An electron in a layer with a Coulomb-like wall potential, an electric field and a magnetic field: Temple and Lehmann bounds

In effective atomic units, H = −½ d²/dz² − 0.5/z + 0.25z + 0.03125z² acts in the 1D continuum region 0 < z < 4, with ψ = 0 on both walls. The electric force is 0.25, towards the left wall. A magnetic field B = 0.25 lies in the plane of the walls, and the momentum along them centres its parabola at z = 0. Enclose E, the lowest level.

Bounds, including intermediate ones, are rounded outwards (lower ones down, upper ones up). Gaps and percentages come from the printed numbers.

If E < ρ ≤ E₂, the second level, then (H − E)(H − ρ) ≥ 0. That gives Temple's E ≥ ⟨H⟩ − variance/(ρ − ⟨H⟩) whenever ⟨H⟩ < ρ. The terms 0.25z + 0.03125z² are at least 0. Removing the wall at z = 4 lowers every level, to the Coulomb level n = 2, so E₂ ≥ −0.5²/(2·2²) = −0.03125. A share 0.32 of the kinetic energy holds −0.5/z above its level n = 1, −0.125/0.32. The other 0.68 sees the empty cavity, whose second level exceeds 1.233, so E₂ ≥ 0.68·1.233 − 0.125/0.32 ≥ 0.4478. The tangent 0.5/z ≤ (1/8)/z² + 1/2 turns the empty cavity's Bessel order 1/2 into 0. That function's second positive zero exceeds 5.52, so E₂ ≥ 5.52²/32 − 1/2 = 0.4522. For a higher floor, a polynomial with one node whose local energy Hψ/ψ is proved to exceed 1.52 shows that E₂ does too. Rounding down, take ρ = 1.5.

Put z = 4x and write ψ = f(x). On 0 < x < 1,
  Hf = [−x f″ − (4 − 32x² − 16x³)f]/(32x).
The measure is dx, and f needs f(0) = 0 and f(1) = 0. The first three basis functions are
  f₁ = x − x²,  Hf₁ = −1/16 + (1/8)x + x² − ½x³ − ½x⁴
  f₂ = x² − x³,  Hf₂ = −1/16 + (1/16)x + (1/8)x² + x³ − ½x⁴ − ½x⁵
  f₃ = x³ − x⁴,  Hf₃ = −(3/16)x + (1/4)x² + (1/8)x³ + x⁴ − ½x⁵ − ½x⁶
i, j | ⟨fᵢ, fⱼ⟩ | ⟨fᵢ, Hfⱼ⟩ | ⟨Hfᵢ, Hfⱼ⟩
1, 1 | 1/30 | 3/140 | 337/16128
1, 2 | 1/60 | 13/960 | 2759/161280
2, 2 | 1/105 | 101/10080 | 587/36960
1, 3 | 1/105 | 181/20160 | 261/19712
2, 3 | 1/168 | 7/960 | 229/16896
3, 3 | 1/252 | 141/24640 | 29675/2306304

Alone, f₁ has ⟨H⟩ = 9/14 ≈ 0.6429 and variance 0.2136. Subtracting 0.2136/0.8571 ≈ 0.2492 gives E ≥ 0.393.
The 2×2 secular equation 5376ε² − 11744ε + 4245 = 0 has roots 0.45712 and 1.7275 (rounded up), so E ≤ 0.45712. Lehmann's vector, which maximizes the Temple bound, is near
  f = 3f₁ − 2f₂ = 3x − 5x² + 2x³,
  Hf = −1/16 + (1/4)x + (11/4)x² − (7/2)x³ − ½x⁴ + x⁵,
with ⟨H⟩ = 355/696 ≈ 0.51006 and variance 0.07514. Subtracting 0.07514/0.9899 ≈ 0.07591 gives E ≥ 0.4341.
The 3×3 secular equation 202752ε³ − 1112064ε² + 1545408ε − 481447 = 0 has roots 0.43926, 1.5437 and 3.5020 (rounded up), so E ≤ 0.43926. Lehmann's vector is near
  f = 8f₁ − 9f₂ + 3f₃ = 8x − 17x² + 12x³ − 3x⁴,
  Hf = 1/16 − (1/8)x + (61/8)x² − (101/8)x³ + (7/2)x⁴ + 3x⁵ − (3/2)x⁶,
with ⟨H⟩ = 23783/49984 ≈ 0.4758 and variance 0.03953. Subtracting 0.03953/1.024 ≈ 0.0386 gives E ≥ 0.4372.

More polynomials close the gap, which is given relative to Δ = E₂ − E ≈ 1.08:
functions | Ritz upper | Temple with Ritz's vector | Lehmann lower | gap/Δ | seconds
1 | 0.65 | 0.39 | 0.39 | 0.24 | 0.008
2 | 0.458 | 0.389 | 0.434 | 0.022 | 0.01
3 | 0.4393 | 0.4268 | 0.4372 | 0.0019 | 0.004
4 | 0.4389 | 0.4315 | 0.4377 | 0.0011 | 0.005
6 | 0.4383848 | 0.4383663 | 0.4383772 | 7.0e-6 | 0.009
8 | 0.438384386 | 0.438384264 | 0.438384341 | 4.2e-8 | 0.03

The lower bound that each floor gives, with three functions:
floor | ρ | Lehmann
free atom | −0.03125 | no bound
shared kinetic energy | 0.4478 | −0.90726
inverse-square tangent | 0.4522 | −0.42746
local energy | 1.52 | 0.43798
At ρ = 1.5, raising the lower bound from 0.4372 to 0.438384341 closes 56% of the 3-function gap.

Local-energy bounds on the same level with ∂ψ/∂z = −σψ at z = 4:
σ | lower | upper
0 | 0.4269 | 0.4270
0.2 | 0.4285 | 0.4286
2 | 0.4339 | 0.4340
∞ (ψ = 0) | 0.4383 | 0.4384